A one-dimensional cluster ABCD with contact forces

The real line holds one particle A of mass 2, one particle B of mass 2, one particle C of mass 3 and one particle D of mass 1. H = Σpᵢ²/2mᵢ + Σgᵢⱼδ(xᵢ − xⱼ) over six pairs (ħ = 1), where g(AB) = −2, g(AC) = −1, g(AD) = −1, g(BC) = −3, g(BD) = −2 and g(CD) = −4. Is ABCD stable, and where is the bottom E of its spectrum?

Decimal bounds, including those on the margin of stability, are rounded outwards (lower ones down, upper ones up). Percentages come from the printed bounds.

A pair of reduced mass μ has the cusp exp(−κ|x|), with κ = −μg: κ(AB) = 2 × 1 = 2, κ(AC) = 1 × 6/5 = 6/5, κ(AD) = 1 × 2/3 = 2/3, κ(BC) = 3 × 6/5 = 18/5, κ(BD) = 2 × 2/3 = 4/3 and κ(CD) = 4 × 3/4 = 3. So AB is bound at −½ × 2 × 2 = −2, AC is bound at −½ × 6/5 × 1 = −3/5, AD is bound at −½ × 2/3 × 1 = −1/3, BC is bound at −½ × 18/5 × 3 = −27/5, BD is bound at −½ × 4/3 × 2 = −4/3 and CD is bound at −½ × 3 × 4 = −6.

Hall–Post: the internal kinetic energy is the sum of the pairs' relative ones with weights (mᵢ + mⱼ)/8, and each weight divides that pair's energy. That gives E ≥ −2/(1/2) − (3/5)/(5/8) − (1/3)/(3/8) − (27/5)/(5/8) − (4/3)/(3/8) − 6/(1/2) = −1352/45 ≥ −30.0445.

Barta: E is at least the least Hψ/ψ of any positive ψ. The product ψ of the six cusps cancels every δ, and decays in each gap at the rate a = Σκ of the pairs spanning it. With vᵢ = −∂ᵢ ln ψ/mᵢ, the twelve orderings up to reflection have
ordering | a | v | Hψ/ψ = −Σ½mv² | probability
ABCD | 58/15, 34/5, 5 | −29/15, −22/15, 3/5, 5 | −4259/225 | 0.1509
ABDC | 58/15, 34/5, 39/5 | −29/15, −22/15, −1, 13/5 | −3719/225 | 0.0967
ACBD | 58/15, 139/15, 5 | −29/15, −9/5, 32/15, 5 | −5771/225 | 0.1108
ACDB | 58/15, 139/15, 104/15 | −29/15, −9/5, 7/3, 52/15 | −5251/225 | 0.0799
ADBC | 58/15, 113/15, 39/5 | −29/15, −11/3, −2/15, 13/5 | −4639/225 | 0.0873
ADCB | 58/15, 113/15, 104/15 | −29/15, −11/3, 1/5, 52/15 | −5071/225 | 0.0982
BACD | 104/15, 34/5, 5 | −52/15, 1/15, 3/5, 5 | −5639/225 | 0.0842
BADC | 104/15, 34/5, 39/5 | −52/15, 1/15, −1, 13/5 | −5099/225 | 0.0540
BCAD | 104/15, 113/15, 5 | −52/15, −1/5, 19/15, 5 | −5891/225 | 0.0760
BDAC | 104/15, 139/15, 39/5 | −52/15, −7/3, 11/15, 13/5 | −5719/225 | 0.0396
CABD | 39/5, 139/15, 5 | −13/5, −11/15, 32/15, 5 | −6239/225 | 0.0549
CBAD | 39/5, 113/15, 5 | −13/5, 2/15, 19/15, 5 | −5459/225 | 0.0675
The least value, in CABD, proves E ≥ −6239/225 ≥ −27.7289. The probabilities go as 1/Πa, and averaging with their unrounded values gives E ≤ −22.6641.

The v need not be a gradient. Squaring ∂ᵢ + mᵢvᵢ proves E ≥ −max Σ½mv² whenever the separation speeds of two neighbours, before and after their exchange, add up to at least −2g: 4 for AB, 2 for AC, 2 for AD, 6 for BC, 4 for BD and 8 for CD. The optimum rounds to this, with v reversed and negated in mirror images.
ordering | v | Σ½mv²
ABCD | −2.41, −1.58, 0.93, 5.16 | 22.91465
ABDC | −2.54, −1.6, −0.76, 3.01 | 22.89055
ACBD | −2, −1.56, 1.93, 4.8 | 22.8953
ACDB | −2.03, −1.71, 2.3, 3.43 | 22.91695
ADBC | −2.29, −3.38, −0.22, 2.81 | 22.84885
ADCB | −2.19, −3.58, 0.41, 3.38 | 22.88085
BACD | −3.25, −0.08, 0.61, 4.85 | 22.8883
BADC | −3.32, −0.26, −1.02, 2.74 | 22.8716
BCAD | −3.32, −0.12, 1.19, 4.58 | 22.9483
BDAC | −3.38, −2.01, 0.75, 2.43 | 22.8643
CABD | −2.32, −0.76, 1.95, 4.58 | 22.9419
CBAD | −2.62, 0.18, 1.47, 4.56 | 22.8867
In ABCD, for instance, AB has 0.83 + 3.17 = 4 with BACD, BC has 2.51 + 3.49 = 6 with ACBD and CD has 4.23 + 3.77 = 8 with ABDC. Hence E ≥ −22.9483.

For an upper bound, let the rate in a gap depend freely on the two groups that it separates: a = 4.3 for A–BCD, 6.8 for B–ACD, 8 for C–ABD, 4.9 for D–ABC, 7.3 for AB–CD, 9.1 for AC–BD and 7.7 for AD–BC.
ordering | probability | v | Σ½mv² | contacts Σga
ABCD | 0.1403 | −2.15, −1.5, 0.8, 4.9 | 19.84 | −8.6 − 21.9 − 19.6 = −50.1
ABDC | 0.0859 | −2.15, −1.5, −0.7, 8/3 | 17.78 | −8.6 − 14.6 − 32 = −55.2
ACBD | 0.1126 | −2.15, −1.6, 2.1, 4.9 | 24.88 | −4.3 − 27.3 − 9.8 = −41.4
ACDB | 0.0811 | −2.15, −1.6, 2.3, 3.4 | 22.67 | −4.3 − 36.4 − 13.6 = −54.3
ADBC | 0.0815 | −2.15, −3.4, −0.15, 8/3 | 21.09 | −4.3 − 15.4 − 24 = −43.7
ADCB | 0.0959 | −2.15, −3.4, 0.3, 3.4 | 22.10 | −4.3 − 30.8 − 20.4 = −55.5
BACD | 0.0887 | −3.4, −0.25, 0.8, 4.9 | 24.59 | −13.6 − 7.3 − 19.6 = −40.5
BADC | 0.0543 | −3.4, −0.25, −0.7, 8/3 | 22.53 | −13.6 − 7.3 − 32 = −52.9
BCAD | 0.0841 | −3.4, −0.3, 1.4, 4.9 | 25.66 | −20.4 − 7.7 − 4.9 = −33
BDAC | 0.0436 | −3.4, −2.3, 0.55, 8/3 | 25.17 | −13.6 − 9.1 − 8 = −30.7
CABD | 0.0605 | −8/3, −0.55, 2.1, 4.9 | 27.38 | −8 − 18.2 − 9.8 = −36
CBAD | 0.0715 | −8/3, 0.15, 1.4, 4.9 | 24.65 | −24 − 15.4 − 4.9 = −44.3
The unrounded entries give E ≤ −22.7765, and sums of 3, 8 and 24 such functions give −22.7861, −22.8142 and −22.8251 (0.58 s).

Against E ≤ −22.8251, relative gaps are 32% for Hall–Post, 21% for Barta and 0.32% for the unrounded v, whose bound is −22.8982 (20 ms). Uncertified, the optimum's multipliers (and the trial state) give probability 0.128 (0.136) to ABCD, 0.117 (0.114) to ACBD and 0.094 (0.096) to ADCB, the trial state's three likeliest orderings, while ⟨δ⟩ is 3.11 (3.07) for AB, 2.86 (2.93) for AC, 2.32 (2.31) for AD, 4.51 (4.50) for BC, 2.95 (2.94) for BD and 3.74 (3.72) for CD.

The same bound on the fragments gives thresholds of at least −16.0933 for A + BCD, at least −9.8406 for D + ABC, −8 for AB + CD, at least −7.9156 for B + ACD, −86/15 for AD + BC, at least −4.5756 for C + ABD and −29/15 for AC + BD. So ABCD is stable, by at least 6.7318, or about 29% of |E|.